An electron in a spherical shell with a metal core: local-energy bounds

In effective atomic units, H = −½∇² − 0.25/(r² − 0.25) acts in the 3D continuum region 0.5 < r < 1, with ψ = 0 on both walls. The potential is the attraction to the electron's image in a grounded metal core. Bound E, the lowest level with ℓ = 2, from both sides. Levels are counted within that sector.

Bounds are rounded outwards (lower ones down, upper ones up). Gaps come from the printed numbers.

Put r = 0.5 + ½x and write the radial function as f(x)/r. On 0 < x < 1,
  Hf = [−(4x + 10x² + 8x³ + 2x⁴)f″ − (1 − 22x − 11x²)f]/(2x + 5x² + 4x³ + x⁴).
The boundary conditions are f(0) = 0 and f(1) = 0. If f > 0 inside, E lies between the extremes of the local energy e = Hf/f (Barta). For e to stay finite, f needs f″(0) = −(1/4)f′(0) and f″(1) = 0.

For f = a₀ + a₁x + a₂x² + a₃x³ + a₄x⁴ that means a₀ = 0, a₁ + 8a₂ = 0, a₀ + a₁ + a₂ + a₃ + a₄ = 0 and a₂ + 3a₃ + 6a₄ = 0, so f = 24x − 3x² − 43x³ + 22x⁴ = x(1 − x)(24 + 21x − 22x²). Then e = (1623 + 3436x + 1871x² + 286x³)/(48 + 162x + 157x² − 2x³ − 67x⁴ − 22x⁵), which is least near x = 0.65 and greatest at x = 0, so 23.0 ≤ E ≤ 33.8125.

Degree 5 allows:
  f = x(1 − x)(8 + 7x − 6x² − x³) = 8x − x² − 13x³ + 5x⁴ + x⁵,
  f′ = 8 − 2x − 39x² + 20x³ + 5x⁴,
  f″ = −2 − 78x + 60x² + 20x³,
  (2x + 5x² + 4x³ + x⁴)·Hf = 509x² + 635x³ − 354x⁴ − 558x⁵ − 203x⁶ − 29x⁷,
  e = (509 + 1144x + 790x² + 232x³ + 29x⁴)/(16 + 54x + 55x² + 4x³ − 22x⁴ − 10x⁵ − x⁶).
Expand both polynomials in x^j(1 − x)^(6 − j):
j | numerator | denominator | ratio
0 | 509 | 16 | 31.81
1 | 4198 | 150 | 27.99
2 | 14145 | 565 | 25.04
3 | 25012 | 1084 | 23.07
4 | 24540 | 1100 | 22.31
5 | 12688 | 544 | 23.32
6 | 2704 | 96 | 28.17
The denominators are positive, so f has no other zero and e is a weighted mean of the ratios. Rows 4 and 0, rounded outwards, prove 22.30 ≤ E ≤ 31.82.

Degree 6 does better:
  f = x(1 − x)(24 + 21x − 3x² − 28x³ + 11x⁴) = 24x − 3x² − 24x³ − 25x⁴ + 39x⁵ − 11x⁶,
  f′ = 24 − 6x − 72x² − 100x³ + 195x⁴ − 66x⁵,
  f″ = −6 − 144x − 300x² + 780x³ − 330x⁴,
  (2x + 5x² + 4x³ + x⁴)·Hf = 1167x² + 2910x³ + 508x⁴ − 4645x⁵ − 1746x⁶ + 1267x⁷ + 539x⁸,
  e = (1167 + 4077x + 4585x² − 60x³ − 1806x⁴ − 539x⁵)/(48 + 162x + 195x² + 37x³ − 109x⁴ − 60x⁵ + 16x⁶ + 11x⁷).
Expand both polynomials in x^j(1 − x)^(7 − j):
j | numerator | denominator | ratio
0 | 1167 | 48 | 24.313
1 | 12246 | 498 | 24.590
2 | 53554 | 2175 | 24.623
3 | 124865 | 5122 | 24.378
4 | 166189 | 6909 | 24.054
5 | 125195 | 5223 | 23.970
6 | 48820 | 2000 | 24.410
7 | 7424 | 300 | 24.747
Rows 5 and 7, rounded outwards, prove 23.969 ≤ E ≤ 24.747. Subdivision sharpens that to 24.190 ≤ E ≤ 24.747, with e least near x = 0.59.

The next level in the sector is Δ ≈ 59.2 higher. Polynomials fitted to flatten e about a numerical solution's energy, checked exactly, give:
degree | lower | upper | gap/Δ | seconds
6 | 24.11 | 24.48 | 0.0063 | 0.01
8 | 24.280 | 24.302 | 3.7e-4 | 0.01
10 | 24.29030 | 24.29075 | 7.6e-6 | 0.02
12 | 24.290507 | 24.290536 | 4.9e-7 | 0.02

At E ≈ 24.29 the eigenfunction's series begins x − 0.125x² − 0.998x³ − 0.922x⁴ + 1.29x⁵, and f/24 begins x − 0.125x² − x³ − 1.04x⁴ + 1.63x⁵. The printed f of degree 6 has ⟨r⟩ ≈ 0.7523, against 0.7524 for the eigenfunction (both uncertified). Its bounds are 0.0094 Δ apart, while its mean energy is only 1.4e-6 Δ above E (from unrounded values).

The sector's lowest level of H + gr² is concave in g, with slope ⟨r²⟩. Local-energy bounds put it above 24.86456 at g = 1, above 23.71586 at g = −1 and below 24.29053 at g = 0. The two chords give 0.57403 ≤ ⟨r²⟩ ≤ 0.57467.